A two-dimensional donor with Rashba coupling, in a Zeeman field

In effective atomic units, H = ½p² + 0.25(σ_xp_y − σ_yp_x) − ½σ_z − 1/r, with Pauli matrices σ. Enclose E, the lowest level with J_z = L_z + σ_z/2 = 1/2, in the 2D continuum.

Bounds, including intermediate ones, are rounded outwards (lower ones down, upper ones up), and each ε up to which W ≥ 0 is proved is rounded down. Gaps and percentages come from the printed numbers.

Without the attraction, H₀ has the lowest band ½p² − √((0.25p_y)² + (0.25p_x)² + 0.5²). At its minimum the spin lies along the field, and the energy is E₀ = −0.5.

Absorbing the coupling into a matrix gauge field costs at most (0.0625 + 0.0625)/2, so the diamagnetic inequality gives E ≥ −2 − 0.0625 − 0.5 = −2.5625. Giving 0.455p² to the attraction puts its lowest level in this sector, n = 1/2, at −2/0.91. Then the band of H₀ − 0.455p² starts at −0.25²/0.18 − 0.09·0.5²/0.125 ≥ −0.528. Together, E ≥ −2.726. From above, the trial function e^(−λr) with n, m, spin = 1/2, 0, ↑ has ⟨H⟩ = 0.5λ² − 2λ − 0.5, and λ = 2 gives E ≤ −2.5.

To prove E ≥ ε, show that H − ε has no negative eigenvalue. For a share t of the kinetic energy, write H − ε = [t(p² + λ²)/2 − 1/r] + W. The bracket is diagonal in the Sturmians, which are Coulomb functions with the common exponent λ and ⟨1/r⟩ = 1. Its entries are tλn − 1, with n = radial nodes + |m| + ½, so only the first few are negative. If W ≥ 0, then W ≥ WP(PWP)⁻¹PW for any projector P (Aronszajn), and with P on a few Sturmians that leaves a finite matrix. For one function φ, with w = ⟨s, Wφ⟩ on each Sturmian s, the determinant changes sign, so that one negative eigenvalue is lifted, if ⟨φ, Wφ⟩ + Σw²/(tλn − 1) < 0. Sturmians left out of a table have w = 0.

Take t = 0.848, λ = 2.2 and ε = −2.555. Then the band of H₀ − 0.424p² starts at −0.5. That is at least ε + tλ²/2 = −0.50284, so W ≥ 0. For the single Sturmian φ with n, m, spin = 1/2, 0, ↑,
  Wφ = [0.1672/r + 0.135 + 0.25(σ_xp_y − σ_yp_x) − ½σ_z]φ.
The table has each operator's element between s and φ at λ = 1. By scaling, w is their sum with the weights 0.135/2.2 ≈ 0.0613636, 0.25 and −0.5/2.2 ≈ −0.227273, plus 0.1672 for s = φ.
s (n, m, spin) | overlap | σ_xp_y − σ_yp_x | σ_z | w | tλn − 1 | w²/(tλn − 1)
1/2, 0, ↑ | 1/2 | 0 | 1/2 | 0.084245 | −0.0672 | −0.10561
3/2, 0, ↑ | −1/2 | 0 | −1/2 | 0.082955 | 1.7984 | 0.0038265
3/2, 1, ↓ | 0 | √2/2 | 0 | 0.17678 | 1.7984 | 0.017377
The last column and ⟨φ, Wφ⟩ = 0.084245 add up to −1.6e-4 < 0. That lifts the bracket's only negative entry, so E ≥ −2.555.

A mixture φ = Σ c·s does better, at t = 0.65, λ = 2.5 and ε = −2.55. Then the band of H₀ − 0.325p² starts at −0.5. That covers ε + tλ²/2 = −0.51875. With ⟨X⟩ for ⟨s, Xφ⟩ at λ = 2.5,
  w = ⟨s, Wφ⟩ = 0.875·n·c − 0.575⟨1⟩ + 0.25⟨σ_xp_y − σ_yp_x⟩ − 0.5⟨σ_z⟩.
s (n, m, spin) | c | ⟨1⟩ | ⟨σ_xp_y − σ_yp_x⟩ | ⟨σ_z⟩ | w | tλn − 1 | w²/(tλn − 1)
1/2, 0, ↑ | 15 | 3.2000 | −0.70711 | 3.2000 | 2.9457 | −0.1875 | −46.278
3/2, 0, ↑ | −1 | −3.6000 | 0 | −3.6000 | 2.5575 | 1.4375 | 4.5501
3/2, 1, ↓ | −1 | −0.600000 | 10.6066 | 0.600000 | 1.3842 | 1.4375 | 1.3329
5/2, 0, ↑ | 0 | 0.40000 | 0.70711 | 0.40000 | −0.25322 | 3.0625 | 0.0209
5/2, 1, ↓ | 0 | 0.34641 | −1.2247 | −0.34641 | −0.33216 | 3.0625 | 0.0360
Here Σ cw = 40.24 and the last column sums to −40.34. Their total is negative, so E ≥ −2.55.

Now P takes all Sturmians with n ≤ N. The upper bound is Rayleigh–Ritz's in the same shells, with its own λ, and both are checked in interval arithmetic.
N | functions | λ | t | lower | upper | gap/binding | seconds, given λ
1/2 | 1 | 2.1 | 0.913 | −2.5504 | −2.500 | 0.025 | 0.01
3/2 | 3 | 2.2 | 0.845 | −2.5460019 | −2.545973 | 1.4e-5 | 0.01
5/2 | 5 | 2.3 | 0.77 | −2.546000546 | −2.546000535 | 5.4e-9 | 0.009
The binding energy obeys 2.046000535 ≤ E₀ − E ≤ 2.046000546, and relative gaps use its lower end. The earlier lower bounds fall short of the best upper one by 0.81% (diamagnetic inequality), 8.8% (shared kinetic energy), 0.44% (one-function projection) and 0.20% (mixture).

Perturbation theory from −2 adds −0.5 at first order, and −0.0625 (|m| = 1) at second order. Its total, −2.5625, is below the best lower bound by 0.81% of the binding energy.

At N = 3/2 and λ = 2.2, a small t leaves more Sturmians with tλn < 1, and a large t makes W ≥ 0 fail sooner:
t | 1/(tλ) | W ≥ 0 is proved up to ε = | lower
0.08 | 5.68 | −0.694 | none found
0.2 | 2.27 | −0.984 | −2.5474
0.5 | 0.909 | −1.710 | −2.546041
0.845 | 0.538 | −2.545 | −2.5460019
0.92 | 0.494 | −2.778 | −2.778

The best Ritz function's moments (uncertified), with the first trial's in brackets, are ⟨1/r⟩ ≈ 4.02 (4.00), ⟨r⟩ ≈ 0.495 (0.500), ⟨σ_xp_y − σ_yp_x⟩ ≈ −0.368 (0) and ⟨σ_z⟩ ≈ 0.977 (1.00). The weights of abs(m) = 0 and 1 are 0.9886 and 0.0114.

Other levels, bounded the same way:
sector | level | lower | upper | level − E ≥ | ≤
J_z = −1/2 | 1 | −1.5997 | −1.5996 | 0.9463 | 0.9465
J_z = 3/2 | 1 | −0.7446 | −0.7445 | 1.8014 | 1.8016
J_z = −3/2 | 1 | −0.5934 | −0.5933 | 1.9526 | 1.9528

The sector's lowest level of H + gσ_z is concave in g, and its slope is the mean ⟨σ_z⟩. So the chords between lower bounds at ±g and E ≤ −2.546000535 enclose that mean.
g | lower at g | lower at −g | mean ≥ | ≤
0.1 | −2.448408687 | −2.643843427 | 0.9759 | 0.9785
0.01 | −2.536229341 | −2.555774253 | 0.97711 | 0.97738
0.002 | −2.544046103 | −2.547955089 | 0.977216 | 0.977277